Certified bond orders and spin densities of a seven-site cluster with 11 bonds in the extended Hubbard model

The seven sites have one orbital each, and the 11 bonds are 1–2–…–7, 1–4, 2–5, 2–6, 3–6 and 4–6. The Hamiltonian is H = −t Σ hᵢⱼ + U Σ nᵢ↑nᵢ↓ + V Σ (nᵢ − 1)(nⱼ − 1), where hᵢⱼ = Σσ (c†ᵢσ cⱼσ + h.c.) hops along a bond. Here t = −1, U = 6 and V = 3 on the bonds, so energies are in units of |t|.

Consider the lowest state of this finite lattice model with five electrons and total spin S = Sᶻ = 1/2, or the equal mixture if there are several. We bound its expectation values of 12 local operators X, such as h₃₆, Sᶻ₆, n₇↑n₇↓ and S₂·S₆. A bond's order is ⟨hᵢⱼ⟩/2.

Bounds are rounded outwards (lower ones down, upper ones up, after a tiny safety margin that can shift even round values). Ratios and percentages come from the printed numbers.

The one-electron levels are −2.479, −1.717, 0 (three times), 0.666 and 3.530, so five free electrons leave an open shell, with one in the three orbitals at 0. A Lanczos vector of spin 1/2 over 735 determinants shows that the lowest doublet has ⟨H⟩ ≤ −9.2717, against −9.2315 for the best determinant found, a correlation energy of 0.0402. So that doublet's ⟨X⟩ lies between the least and greatest values over all moments that obey its ceiling on ⟨H⟩, make ⟨A†B⟩ a positive semidefinite matrix, and have ⟨A†Z⟩ = 0 for Z = Σnᵢ − 5 and the total Sᶻ − 1/2 and S⁺. They are also invariant under the four permutations of the sites that preserve H. A and B run over 1, cᵢσ, nᵢ, nᵢ↑nᵢ↓, cᵢ↑cᵢ↓ and the spins Sᵢ and the families below, together with adjoints, spin-rotated images and i ↔ j.

level | added | moments | ⟨H⟩ ≥ | room under the ceiling | room/correlation energy | seconds for all X
1 | nᵢ↓cᵢ↑ on the 7 sites | 233 | −12.8554 | 3.5837 | 8915% | 2.1
2 | c†c and cc on all 21 pairs (the D, Q and G conditions) | 869 | −9.3262 | 0.0545 | 136% | 51
3 | Sᶻᵢcⱼ↑ + S⁻ᵢcⱼ↓ on the 11 bonds; nᵢcⱼ↑ on the 11 bonds; c†ⱼ↓cᵢ↑cᵢ↓ on the 11 bonds | 1838 | −9.2937 | 0.0220 | 55% | 170
4 | stationarity conditions, ⟨[H, A†B]⟩ = 0, true of any eigenstate, for A and B of the form cᵢ↑ or nᵢ↓cᵢ↑ | 1870 | −9.2915 | 0.0198 | 49% | 170

Each end of each interval on ⟨X⟩ has its own verified certificate.

X | level 1 | level 2 | level 3 | level 4 | symmetry-averaged trial state
h₁₂ | [−1.42, 0.90] | [−0.62, −0.32] | [−0.558, −0.369] | [−0.490, −0.443] | −0.454
h₂₃ | [−1.01, 0.47] | [−0.56, −0.33] | [−0.516, −0.376] | [−0.462, −0.429] | −0.446
h₂₆ | [−1.41, 0.91] | [−0.69, −0.34] | [−0.627, −0.412] | [−0.546, −0.492] | −0.518
h₃₆ | [−1.42, 0.93] | [−0.23, 0.03] | [−0.161, −0.010] | [−0.119, −0.064] | −0.074
h₆₇ | [−2.01, 1.61] | [−1.06, −0.81] | [−1.018, −0.881] | [−0.978, −0.933] | −0.959
h₃₆ − h₆₇ | [−2.37, 2.36] | [0.64, 1.04] | [0.743, 0.984] | [0.841, 0.896] | 0.885
Sᶻ₁ | [−0.25, 0.51] | [−0.018, 0.037] | [−0.0084, 0.0241] | [−0.0043, 0.0195] | 0.0031
Sᶻ₆ | [−0.25, 0.51] | [0.158, 0.324] | [0.195, 0.299] | [0.227, 0.260] | 0.255
n₂↑n₂↓ | [−0.01, 0.97] | [0.712, 0.890] | [0.791, 0.881] | [0.805, 0.867] | 0.862
n₇↑n₇↓ | [−0.01, 0.50] | [−0.001, 0.010] | [−0.0001, 0.0047] | [0.0002, 0.0033] | 0.0004
S₂·S₆ | [−0.65, 0.57] | [−0.071, −0.002] | [−0.0412, −0.0108] | [−0.0341, −0.0169] | −0.0233
S₃·S₆ | [−0.68, 0.59] | [−0.018, 0.021] | [−0.0054, 0.0123] | [−0.0035, 0.0104] | 0.0064

Level 2 proves that ⟨h₃₆⟩ > ⟨h₆₇⟩. Subtracting level 4's intervals of h₃₆ and h₆₇ would give [0.814, 0.914], 1.82 times as wide as bounding the difference itself.

A worse trial state raises the ceiling. At level 3 the interval for h₆₇ then grows like this:

ceiling raised by | room | interval | width/√room
0 | 0.0220 | [−1.018, −0.881] | 0.92
0.02 | 0.0420 | [−1.041, −0.844] | 0.96
0.07 | 0.0920 | [−1.085, −0.768] | 1.0
0.3 | 0.3220 | [−1.246, −0.487] | 1.3

From the first row to the third, the width goes as the room to the power 0.59.